Two protons and three neutrons in the 0f7/2 shell with pairing and a hexadecapole force: bounds on the lowest I = 3/2, T = 1/2 level

Two protons and three neutrons occupy one j = 7/2 orbit, a finite basis of 16 states, as in the simplest model of ⁴⁵Ti on a ⁴⁰Ca core. In MeV,
H = −3 n₀ − 0.37 n₁ + 0.33 n₂ + 0.44 n₃ − 0.11 n₄ − 0.45 n₅ + 0.33 n₆ − 0.07 n₇,
where n_J counts the pairs of angular momentum J = 0, …, 7 (isospin 1 for even J, 0 for odd). The pair energies are those of a hexadecapole–hexadecapole attraction, rounded, with a further 2 MeV of attraction for J = 0. Bound E, the lowest of the six levels with total spin I = 3/2 and isospin T = 1/2.

Bounds are rounded outwards (lower ones down, upper ones up), and the certificate's collected terms down. Gaps and percentages come from the printed numbers.

⟨H⟩ depends only on the mean n_J ≥ 0, so minimizing it under any conditions that every state obeys bounds E from below. There are 5·4/2 = 10 pairs, so E ≥ 10·(−3) = −30. Written as a sum over pairs, T² fixes Y = n₀ + n₂ + n₄ + n₆ at T(T + 1)/2 + 3·5·3/8 = 6. Likewise I² fixes X = 2 n₁ + 6 n₂ + 12 n₃ + 20 n₄ + 30 n₅ + 42 n₆ + 56 n₇ at I(I + 1) + 5·3·j(j + 1) = 15/4 + 945/4 = 240. These sum rules give −17.02, at n₀ = 118/21, n₆ = 8/21 and n₇ = 4.

The square of the rank-k multipole operator (k = 2, …, 7) can't be negative. Recoupled into pairs, it is G_k = 5 + 2 Σ R_k(J) n_J ≥ 0, with R_k(J) = −8(−1)^J{7/2 7/2 J; 7/2 7/2 k} (a 6j symbol). The isovector one (k ≥ 1) is G′_k = 15 + 2 (Σ_(J even) − 3 Σ_(J odd)) R_k(J) n_J ≥ 0. The SO(5) quasi-spin Casimir gives n₀ = [(5 − v)(17 − v)/4 + t(t + 1) − 3/4]/8 at seniority v and reduced isospin t. State counting allows (v, t) = (3, 3/2), (3, 1/2) and (5, 1/2), with n₀ = 5/4, 7/8 and 0, so n₀ ≤ 5/4.

Of these 14 inequalities the minimum violates six. Each step imposes the violated one that raises the bound most. Only the closest runners-up are named.
1. Imposing n₀ ≤ 5/4 gives E ≥ −5.71, at n₀ = 5/4, n₄ = 19/4, n₅ = 79/26 and n₇ = 25/26. In its place, G₇ (which was −6.2) would give −10.99, G₅ (which was −6.2) would give −11.15 and G₃ (which was −4.9) would give −12.90.
Now all 14 hold. For a certificate, subtract the conditions with rounded multipliers, collect terms, and give all 10 pairs the lowest coefficient:
H ≥ H − 2.6 (5/4 − n₀) − 0.486 (Y − 6) − 0.0146 (X − 240)
≥ 3.1700 − 0.8860 n₀ − 0.3992 n₁ − 0.2436 n₂ + 0.2648 n₃ − 0.8880 n₄ − 0.8880 n₅ − 0.7692 n₆ − 0.8876 n₇
≥ 3.1700 − 10·0.8880 ≥ −5.71.
Leaving out one group at a time, the linear program falls to −8.82 without seniority, and can spare the G′_k, the even-rank G_k or the odd-rank G_k.

Trial states in this sector bound E from above. One of greatest G₂, with n_J ≈ 0.73, 0.78, 2.29, 0.56, 1.60, 0.81, 1.38, 1.85, gives E ≤ −1.69. The best I = 3/2, T = 1/2 vector in 128 determinants (50 ms), with n_J ≈ 1.21, 0.41, 0.86, 0.29, 3.25, 1.84, 0.68, 1.46, gives E ≤ −4.42. The best vector's excess of 1.29 MeV over −5.71 comes from the certificate's terms (multiplier times value in the unrounded state), led by 0.6444·0.863 for n₂ (43%), 1.1528·0.288 for n₃ (26%), 0.4888·0.412 for n₁ (16%), 2.6·0.0412 for (5/4 − n₀) (8%) and 0.1188·0.678 for n₆ (6%). The other 1% is rounding and smaller terms.

For O of the form a†a†a† (T1) or a†a†a (T2), the three-body terms of O†O + OO† ≥ 0 cancel, which leaves 37 matrix conditions on the n_J, of size ≤ 8. Step 1 violates seven, above all T2 at rank 11/2 and isospin 1/2. That one implies −49 n₀ + 66 n₁ + 132 n₂ + 41 n₃ − 42 n₄ + 30 n₅ + 12 n₆ + 55 n₇ ≥ 0, where step 1 has −117, and this cut alone gives −5.31. With all 37, a minimum (uncertified) has n_J ≈ 1.25, 0.27, 0.45, 0.00, 3.68, 2.76, 0.62, 0.97.
conditions | E ≥ | gap | time
sum rules | −17.02 | 287% | <1 ms
linear program | −5.71 | 29% | <1 ms
+ T1 | −5.71 | 29% | 20 ms
+ T2 | −5.22 | 18% | 40 ms
Gaps to the upper bound are shares of the 4.39 MeV of binding below −0.03, the mean energy of all T = 1/2 states. So −5.22 ≤ E ≤ −4.42 MeV, with the lower bound from the T2 row, whose own certificate isn't printed.

Nearby spins have these numbers of levels, two lower bounds and upper bound.
I | levels | linear program | + T1, T2 | E ≤
1/2 | 3 | −4.78 | −4.26 | −2.30
3/2 | 6 | −5.71 | −5.22 | −4.42
5/2 | 8 | −5.64 | −5.16 | −3.11
7/2 | 10 | −7.38 | −6.92 | −5.92
9/2 | 10 | −5.40 | −4.98 | −4.18
11/2 | 10 | −5.21 | −4.85 | −3.30
13/2 | 9 | −4.05 | −3.72 | −2.70
15/2 | 8 | −4.71 | −4.45 | −3.44
The lowest T = 1/2 level lies at or below −5.92. Run on all 14 possible spins, listed or not, the linear program proves that it has I = 7/2, the least bound among the rest being −5.71 at I = 3/2.